Forces and potentials from energy bounds for ¹A′ and ³A′ in LiHeH⁴⁺ (triangle with sides R and 3R/2 at 60°, R = 1.25 bohr)

Two electrons move in the continuum around fixed nuclei: H is a distance R from He and Li is 3R/2 from it, at an angle of 60°, where R = 1.25. In atomic units Ĥ = h₁ + h₂ + 1/r₁₂, with h = −∇²/2 − 1/r_H − 2/r_He − 3/r_Li. Energies omit the nuclear repulsion, 2/1.25 + 3/1.654 + 6/1.875 ≈ 6.614. The point group is Cs, with H at (0.99, 0, 0), He at (0.27, −1.02, 0) and Li at (−0.51, 0.68, 0). In each of the sectors ¹A′ (totally symmetric) and ³A′, the levels are E₀ ≤ E₁ ≤ …, with each multiplet counted once. What does an enclosure of E₀ prove about the exact state?

Bounds are rounded outwards (lower ones and ρ down, upper ones up), and the factor 2λ + 2c − s is rounded up. Relative widths come from the printed numbers.

Certified lower bounds on the levels of h include −6.205 (1a′), −4.479 (2a′), −3.086 (3a′) and −2.495 (4a′). Their sums bound the levels of Ĥ, as the repulsion is positive. Bazley's projection, 1/r₁₂ ≥ (Q r₁₂ Q)⁻¹ with Q spanned by the pairs of 17 orbitals, restores part of it:

sector | some low configurations without repulsion | Bazley's E₀ ≥ | Bazley's E₁ ≥
¹A′ | (1a′)² −12.410, 1a′ 2a′ −10.684, 1a′ 3a′ −9.291 | −10.918 | −10.005
³A′ | 1a′ 2a′ −10.684, 1a′ 3a′ −9.291, 1a′ 4a′ −8.700 | −10.109 | −8.680

A normalized ψ of K correlated Gaussians has λ = ⟨Ĥ⟩ and r = (Ĥ − λ)ψ. Even with half its kinetic energy, h is certified to stay above −11.9. So with T the electrons' kinetic energy and any s > 0, Ĥ + c ≥ (T + s)/2 for c = 23.8 + s/2. Given ρ ≤ E₁ and μ ≥ ⟨r|(Ĥ + c)⁻¹|r⟩, the weighted Temple inequality bounds λ − E₀ by ε = μ(ρ + c)/(ρ − λ). Where Bazley's bound on E₀ is closer, ε is the distance to that. The part χ of ψ orthogonal to the exact state lies above ρ and has ⟨χ|Ĥ − E₀|χ⟩ ≤ ε, so ‖χ‖² ≤ b = ε/(ρ − λ) and ⟨χ|T|χ⟩ ≤ τ = 2ε + (2λ + 2c − s)b. By hydrogen's inequality ⟨χ|1/r|χ⟩ ≤ ‖χ‖‖∇χ‖, its 1/r₁₂ is at most √(bτ), and its Σ1/r over both electrons twice that. For an operator A ≥ 0, √⟨A⟩ obeys the triangle inequality, so the exact mean lies between the two values (√⟨ψ|A|ψ⟩ ± √⟨χ|A|χ⟩)², once the larger is divided by 1 − b. Each step is rounded outwards, with μ covering the rounding of λ, and each ± has one more unit in its last digit for the rounding of the root before it.

¹A′ has ρ = −10.005, s = 5 and c = 26.3. Some smaller bases give:

K | λ | μ | ε | b | τ | √(T in ψ) ± √τ | exact T
32 | −10.7778 | 0.00376 | 0.0793 | 0.103 | 2.85 | 2.60 ± 1.70 | [0, 21]
64 | −10.77919 | 0.000462 | 0.00973 | 0.0126 | 0.348 | 2.601 ± 0.591 | [4.0, 10.4]
128 | −10.779360 | 4.67×10⁻⁵ | 0.000983 | 0.00127 | 0.0351 | 2.601 ± 0.189 | [5.8, 7.8]

At K = 256 (49 s), λ = −10.779375 and μ = 5.55×10⁻⁶. Rounding up, ε = 0.000117, b = 0.000117/0.774375 = 0.000152, τ = 2·0.000117 + 26.05·0.000152 = 0.00420 and √(bτ) = 0.000799.

A | mean in ψ | its root ± √(bound in χ) | exact mean | relative width
T | 6.76325 | 2.6006 ± 0.0650 | [6.42, 7.11] | 10%
1/r₁₂ | 1.38001 | 1.1747 ± 0.0284 | [1.31, 1.45] | 10%
Σ1/r_H | 1.35555 | 1.1643 ± 0.0401 | [1.26, 1.46] | 15%
Σ1/r_He | 1.32326 | 1.1503 ± 0.0401 | [1.23, 1.42] | 14%
Σ1/r_Li | 4.97352 | 2.2301 ± 0.0401 | [4.79, 5.16] | 7.4%

³A′ has ρ = −8.68, s = 5 and c = 26.3. Some smaller bases give:

K | λ | μ | ε | b | τ | √(T in ψ) ± √τ | exact T
32 | −10.0942 | 0.00333 | 0.0148 | 0.0105 | 0.318 | 2.589 ± 0.565 | [4.0, 10.1]
64 | −10.09549 | 0.000431 | 0.00537 | 0.00380 | 0.115 | 2.589 ± 0.341 | [5.0, 8.7]
128 | −10.095661 | 4.61×10⁻⁵ | 0.000574 | 0.000406 | 0.0123 | 2.589 ± 0.112 | [6.1, 7.3]

At K = 256 (52 s), λ = −10.0956772 and μ = 5.98×10⁻⁶. Rounding up, ε = 0.0000745, b = 0.0000745/1.4156772 = 5.27×10⁻⁵, τ = 2·0.0000745 + 27.41·5.27×10⁻⁵ = 0.00160 and √(bτ) = 0.000291.

A | mean in ψ | its root ± √(bound in χ) | exact mean | relative width
T | 6.70095 | 2.5886 ± 0.0401 | [6.49, 6.92] | 6.4%
1/r₁₂ | 0.57178 | 0.7562 ± 0.0172 | [0.546, 0.599] | 9.3%
Σ1/r_H | 1.56540 | 1.2512 ± 0.0243 | [1.50, 1.63] | 8.3%
Σ1/r_He | 2.50090 | 1.5814 ± 0.0243 | [2.42, 2.58] | 6.4%
Σ1/r_Li | 3.60040 | 1.8975 ± 0.0243 | [3.50, 3.70] | 5.6%

The total energy E is E₀ ∈ [λ − ε, λ] plus the centres' own [6.6142, 6.6143]. The virial theorem gives the force on a uniform stretch, −R dE/dR = E + ⟨T⟩:

state | E | E + ⟨T⟩ | dE/dR | the frame tends to
¹A′ | [−4.1653, −4.1650] | [2.2547, 2.9450] | [−2.36, −1.80] | expand
³A′ | [−3.4816, −3.4813] | [3.0084, 3.4387] | [−2.76, −2.40] | expand

The exact means are ordered (with overlapping ones in braces) as follows.
T: {¹A′, ³A′}
1/r₁₂: ³A′ < ¹A′
Σ1/r_H: ¹A′ < ³A′
Σ1/r_He: ¹A′ < ³A′
Σ1/r_Li: ³A′ < ¹A′